How much charge puts BLi⁷⁺'s 1sσ level at −200/9?

An electron in ℝ³ has H = −½Δ − λ(5/r_A + 3/r_B) in atomic units, with A and B fixed 0.6 apart. 1sσ is the lowest level with axial angular momentum 0. We enclose the coupling λ at which its energy is −200/9.

Bounds are rounded outwards (lower ones down, upper ones up), and the denominator ⟨P·WP⟩ is rounded down. Gaps come from the printed bounds.

Put ξ = (r_A+r_B)/0.6, η = (r_B−r_A)/0.6 and ψ = e^(−2ξ)P(ξ,η). Times 2r_Ar_B, the equation becomes LP = λWP, with W = 4.8ξ + 1.2η ≥ 3.6 and
LP = −(ξ²−1)(P_ξξ − 4P_ξ) − 2ξ(P_ξ − 2P) − (1−η²)(P_ηη − 4P) + 2ηP_η.
L is symmetric for the weight e^(−4ξ), under which ξ and η are independent, with ⟨ξ⟩ = 5/4, ⟨ξ²⟩ = 13/8, ⟨ξ³⟩ = 71/32, ⟨ξ⁴⟩ = 103/32, ⟨η²⟩ = 1/3, ⟨η⁴⟩ = 1/5, ⟨η⁶⟩ = 1/7, ⟨η⁸⟩ = 1/9, ⟨η¹⁰⟩ = 1/11 and ⟨η¹²⟩ = 1/13.

λ is the lowest eigenvalue of this problem, and Temple's bound needs a floor ρ under the second. The values of 1/λ are the eigenvalues of the attraction relative to −½Δ + 200/9. For one charge Z they are (3/20)Z times 1 (once), 1/2, 1/3, …, from hydrogen's levels at m = 0. By Weyl's inequality, the sum's second is at most A's second plus B's first. So 1/λ₂ ≤ (3/4)(1/2) + (9/20)(1), and ρ = 40/33 will do. Adding the two top ones already gives λ ≥ 5/6.

L acts as
L(1) = 4 + 4ξ − 4η²,
L(η) = 6η + 4ξη − 4η³,
L(η²) = −2 + 10η² + 4ξη² − 4η⁴,
L(η³) = −6η + 16η³ + 4ξη³ − 4η⁵,
L(ξη⁴) = −12ξη² − 4η⁴ + 22ξη⁴ + 8ξ²η⁴ − 4ξη⁶,
so P = 3 + 3η + 3η² + 2η³ + ξη⁴ has LP = 6 + 12ξ + 6η + 12ξη + 18η² + 20η³ + 8ξη³ − 16η⁴ + 22ξη⁴ − 8η⁵ + 8ξ²η⁴ − 4ξη⁶ and WP = 14.4ξ + 3.6η + 14.4ξη + 3.6η² + 14.4ξη² + 3.6η³ + 9.6ξη³ + 2.4η⁴ + 4.8ξ²η⁴ + 1.2ξη⁵.
Then ⟨P·LP⟩/⟨P·WP⟩ ≈ 196.701/172.267, the mean, is between 1.1418 and 1.1419, so λ ≤ 1.1419. The residual f = LP − 1.14WP is
6 − 4.416ξ + 1.896η − 4.416ξη + 13.896η² − 16.416ξη² + 15.896η³ − 2.944ξη³ − 18.736η⁴ + 22ξη⁴ − 8η⁵ + 2.528ξ²η⁴ − 1.368ξη⁵ − 4ξη⁶.
Averaged over η, f² is about 72.431 − 124.40ξ + 59.636ξ² − 5.8019ξ³ + 0.71009ξ⁴, and its exact coefficients give ⟨f²⟩ ≤ 3.26. The variance is at most ⟨f²/W⟩/⟨P·WP⟩, and W ≥ 3.6 puts that under 3.26/(3.6×172.267) ≤ 0.00526. Temple's bound, mean − variance/(ρ − mean), is λ ≥ 1.1418 − 0.00526/(40/33 − 1.1419) ≥ 1.066.

Goerisch's device recovers what W ≥ 3.6 wastes: for any polynomial w, ⟨f²/W⟩ ≤ 2⟨fw⟩ − ⟨Ww²⟩ + ⟨(f−Ww)²⟩/3.6. From 0.906 at w = 0, the best w of degrees (0,1) in ξ and η gives 0.856 (λ ≥ 1.0710), (1,2) gives 0.536 (λ ≥ 1.0974), (1,4) gives 0.474 (λ ≥ 1.1026), (2,6) gives 0.426 (λ ≥ 1.1065) and (4,8) gives 0.423 (λ ≥ 1.1068).

At w = 0, dropping any term but the 3 from 3 + 3η + 3η² + 2η³ + ξη⁴ leaves only λ ≤ 1.20 without 3η, only λ ≤ 1.17 without 3η², [0.74, 1.16] without 2η³ and [0.97, 1.15] without ξη⁴.

Lehmann's method maximizes Temple's bound over all P of given degrees in ξ and η, still with ρ = 40/33. The small w has the same degrees as P, and the large w, which the gap refers to, one more in ξ and two more in η. Each row raises whichever degree turns out to help more.
degrees | λ ≥ (small w) | λ ≥ (large w) | λ ≤ | gap/λ | time
(0,0) | none | none | 1.278 | – | 2 ms
(0,1) | none | none | 1.197 | – | 3 ms
(0,2) | 0.793 | 0.933 | 1.149 | 19% | 4 ms
(0,3) | 1.024 | 1.077 | 1.143 | 5.8% | 7 ms
(1,3) | 1.100 | 1.114 | 1.141 | 2.4% | 20 ms
(1,4) | 1.1363 | 1.1378 | 1.1401 | 0.20% | 20 ms
(1,5) | 1.13868 | 1.13933 | 1.14000 | 0.059% | 40 ms
(2,5) | 1.13979 | 1.13987 | 1.13999 | 0.011% | 70 ms
(2,6) | 1.139923 | 1.139952 | 1.139982 | 0.0026% | 0.1 s

By scaling, charges 5 and 3 at the distance 0.6λ have the energy (−200/9)/λ². By the virial theorem, distance times energy falls as they part, so BLi⁷⁺ at 0.6 has 1sσ above (−200/9)/1.139952 ≥ −19.50.